Rotating before bounding: a Kitaev–Γ model on an open chain of four sites

Each site has a spin ½ with Pauli matrices X, Y, Z, and a string is a product of these. Enclose the lowest eigenvalue E₀ of
  (a) H = −X₁X₂ − Z₂Z₃ − X₃X₄ − Y₁Z₂ − Z₁Y₂ + X₂Y₃ + Y₂X₃ − Y₃Z₄ − Z₃Y₄
  (b) H = −X₁X₂ − Z₂Z₃ − X₃X₄ + 2Y₁Z₂ + 2Z₁Y₂ + 2X₂Y₃ + 2Y₂X₃ + 2Y₃Z₄ + 2Z₃Y₄

Bounds, including intermediate ones, are rounded outwards (lower ones down, upper ones up). Percentages come from the rounded numbers as printed.

(a) A sum Σ aP of mutually anticommuting strings squares to Σ a², so it is at least −√(Σ a²). Splitting the terms into such groups,
  Y₂X₃ − Z₃Y₄ ≥ −√(1 + 1) = −√2
  −Z₂Z₃ − Y₃Z₄ ≥ −√(1 + 1) = −√2
  X₂Y₃ − X₃X₄ ≥ −√(1 + 1) = −√2
  −X₁X₂ − Y₁Z₂ − Z₁Y₂ ≥ −3 (term by term)
and E₀ ≥ −3 − 3√2 ≥ −7.2427.

A unitary U = exp(iθG/2) keeps the spectrum but changes this bound, so G and θ can be chosen to improve it. A string P that anticommutes with G becomes U†PU = cP + i·sPG, where c = cos θ and s = sin θ. G = Y₁X₂X₃ with c = 0.6, s = −0.8 sends
  −X₁X₂ → −0.6X₁X₂ − 0.8Z₁X₃, −Y₁Z₂ → −0.6Y₁Z₂ − 0.8Y₂X₃, X₂Y₃ → 0.6X₂Y₃ − 0.8Y₁Z₃, Y₂X₃ → 0.6Y₂X₃ − 0.8Y₁Z₂, −Y₃Z₄ → −0.6Y₃Z₄ + 0.8Y₁X₂Z₃Z₄, −Z₃Y₄ → −0.6Z₃Y₄ − 0.8Y₁X₂Y₃Y₄
and gives H′ = −0.6X₁X₂ − 0.8Z₁X₃ − Z₂Z₃ − X₃X₄ − 1.4Y₁Z₂ − 0.2Y₂X₃ − Z₁Y₂ + 0.6X₂Y₃ − 0.8Y₁Z₃ − 0.6Y₃Z₄ + 0.8Y₁X₂Z₃Z₄ − 0.6Z₃Y₄ − 0.8Y₁X₂Y₃Y₄.
G = Z₁X₂Z₃ with c = 0.6, s = −0.8 sends
  −0.6X₁X₂ → −0.36X₁X₂ + 0.48Y₁Z₃, −0.8Z₁X₃ → −0.48Z₁X₃ + 0.64X₂Y₃, −Z₂Z₃ → −0.6Z₂Z₃ − 0.8Z₁Y₂, −X₃X₄ → −0.6X₃X₄ + 0.8Z₁X₂Y₃X₄, −Z₁Y₂ → −0.6Z₁Y₂ + 0.8Z₂Z₃, 0.6X₂Y₃ → 0.36X₂Y₃ + 0.48Z₁X₃, −0.8Y₁Z₃ → −0.48Y₁Z₃ − 0.64X₁X₂, −0.6Y₃Z₄ → −0.36Y₃Z₄ − 0.48Z₁X₂X₃Z₄, 0.8Y₁X₂Z₃Z₄ → 0.48Y₁X₂Z₃Z₄ + 0.64X₁Z₄
and gives H″ = −X₁X₂ + X₂Y₃ + 0.2Z₂Z₃ − 1.4Z₁Y₂ − 0.6X₃X₄ + 0.8Z₁X₂Y₃X₄ − 1.4Y₁Z₂ − 0.2Y₂X₃ − 0.36Y₃Z₄ − 0.48Z₁X₂X₃Z₄ + 0.48Y₁X₂Z₃Z₄ + 0.64X₁Z₄ − 0.6Z₃Y₄ − 0.8Y₁X₂Y₃Y₄.

Grouping again,
  −X₁X₂ + 0.8Z₁X₂Y₃X₄ + 0.48Y₁X₂Z₃Z₄ ≥ −1.368
  −1.4Y₁Z₂ − 0.8Y₁X₂Y₃Y₄ ≥ −1.613
  −1.4Z₁Y₂ + X₂Y₃ − 0.48Z₁X₂X₃Z₄ ≥ −1.787
  −0.2Y₂X₃ − 0.36Y₃Z₄ ≥ −0.412
  0.2Z₂Z₃ − 0.6X₃X₄ ≥ −0.633
  0.64X₁Z₄ − 0.6Z₃Y₄ ≥ −0.878
so E₀ ≥ −6.691.

For an upper bound, use the original H and start from the state with X₁X₂ = Z₁Y₂ = Y₃Z₄ = Z₃Y₄ = 1. Apply U in turn for
  G = X₁Z₂X₃, c₁ = 24/25, s₁ = 7/25
  G = Z₁X₂Z₃, c₂ = 24/25, s₂ = −7/25
  G = X₂X₃Y₄, c₃ = 24/25, s₃ = −7/25
Only products of the fixed strings have nonzero means in the starting state, so ⟨X₁X₂⟩ = ⟨Y₃Z₄⟩ = c₁c₂ = 576/625, ⟨Z₂Z₃⟩ = −s₂ = 7/25, ⟨X₃X₄⟩ = ⟨Z₁Y₂⟩ = c₂c₃ = 576/625, ⟨Y₁Z₂⟩ = ⟨Z₃Y₄⟩ = c₁c₃ − s₁s₂s₃ = 14057/15625, ⟨X₂Y₃⟩ = s₁s₂c₃ + c₁s₃ = −5376/15625, ⟨Y₂X₃⟩ = −s₁c₃ − c₁s₂s₃ = −5376/15625. This gives ⟨H⟩ = −576/625 − 7/25 − 576/625 − 14057/15625 − 576/625 − 5376/15625 − 5376/15625 − 576/625 − 14057/15625 ≤ −6.4538.

Hence −6.691 ≤ E₀ ≤ −6.4538, a gap of 3.7% of the trial energy's depth below the spectrum's mean (at 0). Numerically (uncertified) E₀ ≈ −6.4641, so the lower bound has 96% of the slack.

(b) Grouping the terms,
  2Z₁Y₂ − Z₂Z₃ ≥ −√(4 + 1) = −√5
  2Y₂X₃ + 2Y₃Z₄ ≥ −√(4 + 4) = −2√2
  2X₂Y₃ + 2Z₃Y₄ ≥ −√(4 + 4) = −2√2
  −X₁X₂ + 2Y₁Z₂ − X₃X₄ ≥ −4 (term by term)
and E₀ ≥ −4 − 4√2 − √5 ≥ −11.8930.

G = Z₁Z₂Y₃ with c = 0.6, s = 0.8 sends
  −Z₂Z₃ → −0.6Z₂Z₃ − 0.8Z₁X₃, −X₃X₄ → −0.6X₃X₄ + 0.8Z₁Z₂Z₃X₄, 2Y₁Z₂ → 1.2Y₁Z₂ − 1.6X₁Y₃, 2Z₁Y₂ → 1.2Z₁Y₂ − 1.6X₂Y₃, 2X₂Y₃ → 1.2X₂Y₃ + 1.6Z₁Y₂, 2Z₃Y₄ → 1.2Z₃Y₄ + 1.6Z₁Z₂X₃Y₄
and gives H′ = −X₁X₂ − 0.6Z₂Z₃ − 0.8Z₁X₃ − 0.6X₃X₄ + 0.8Z₁Z₂Z₃X₄ + 1.2Y₁Z₂ − 1.6X₁Y₃ + 2.8Z₁Y₂ − 0.4X₂Y₃ + 2Y₂X₃ + 2Y₃Z₄ + 1.2Z₃Y₄ + 1.6Z₁Z₂X₃Y₄.

Grouping again,
  −X₁X₂ ≥ −1
  1.2Y₁Z₂ + 2Y₂X₃ − 1.6X₁Y₃ ≥ −2.829
  2.8Z₁Y₂ − 0.6Z₂Z₃ + 1.6Z₁Z₂X₃Y₄ ≥ −3.281
  −0.8Z₁X₃ + 2Y₃Z₄ ≥ −2.155
  −0.4X₂Y₃ − 0.6X₃X₄ ≥ −0.722
  0.8Z₁Z₂Z₃X₄ + 1.2Z₃Y₄ ≥ −1.443
so E₀ ≥ −11.43.

For an upper bound, use the original H and start from the state with Y₁Z₂ = Z₁Y₂ = Y₃Z₄ = Z₃Y₄ = −1. Apply U in turn for
  G = X₂X₃Y₄, c₁ = 24/25, s₁ = 7/25
  G = Y₂Z₃Z₄, c₂ = 24/25, s₂ = 7/25
  G = Z₂X₃Z₄, c₃ = 40/41, s₃ = 9/41
Then ⟨X₁X₂⟩ = c₂c₃ − s₁s₂s₃ = 23559/25625, ⟨Z₂Z₃⟩ = s₁s₂c₃ + c₂s₃ = 1472/5125, ⟨X₃X₄⟩ = c₁c₃ = 192/205, ⟨Y₁Z₂⟩ = ⟨Z₃Y₄⟩ = −c₁c₂ = −576/625, ⟨Z₁Y₂⟩ = −c₁c₃ = −192/205, ⟨X₂Y₃⟩ = −s₁ = −7/25, ⟨Y₂X₃⟩ = −s₂c₃ − s₁c₂s₃ = −8512/25625, ⟨Y₃Z₄⟩ = −c₂c₃ + s₁s₂s₃ = −23559/25625. This gives ⟨H⟩ = −23559/25625 − 1472/5125 − 192/205 + 2·(−576/625) + 2·(−192/205) + 2·(−7/25) + 2·(−8512/25625) + 2·(−23559/25625) + 2·(−576/625) = −2207/205 ≤ −10.7658.

Hence −11.43 ≤ E₀ ≤ −10.7658, a gap of 6.2% of the trial energy's depth below the spectrum's mean (at 0). Numerically E₀ ≈ −10.7850, so the lower bound has 97% of the slack.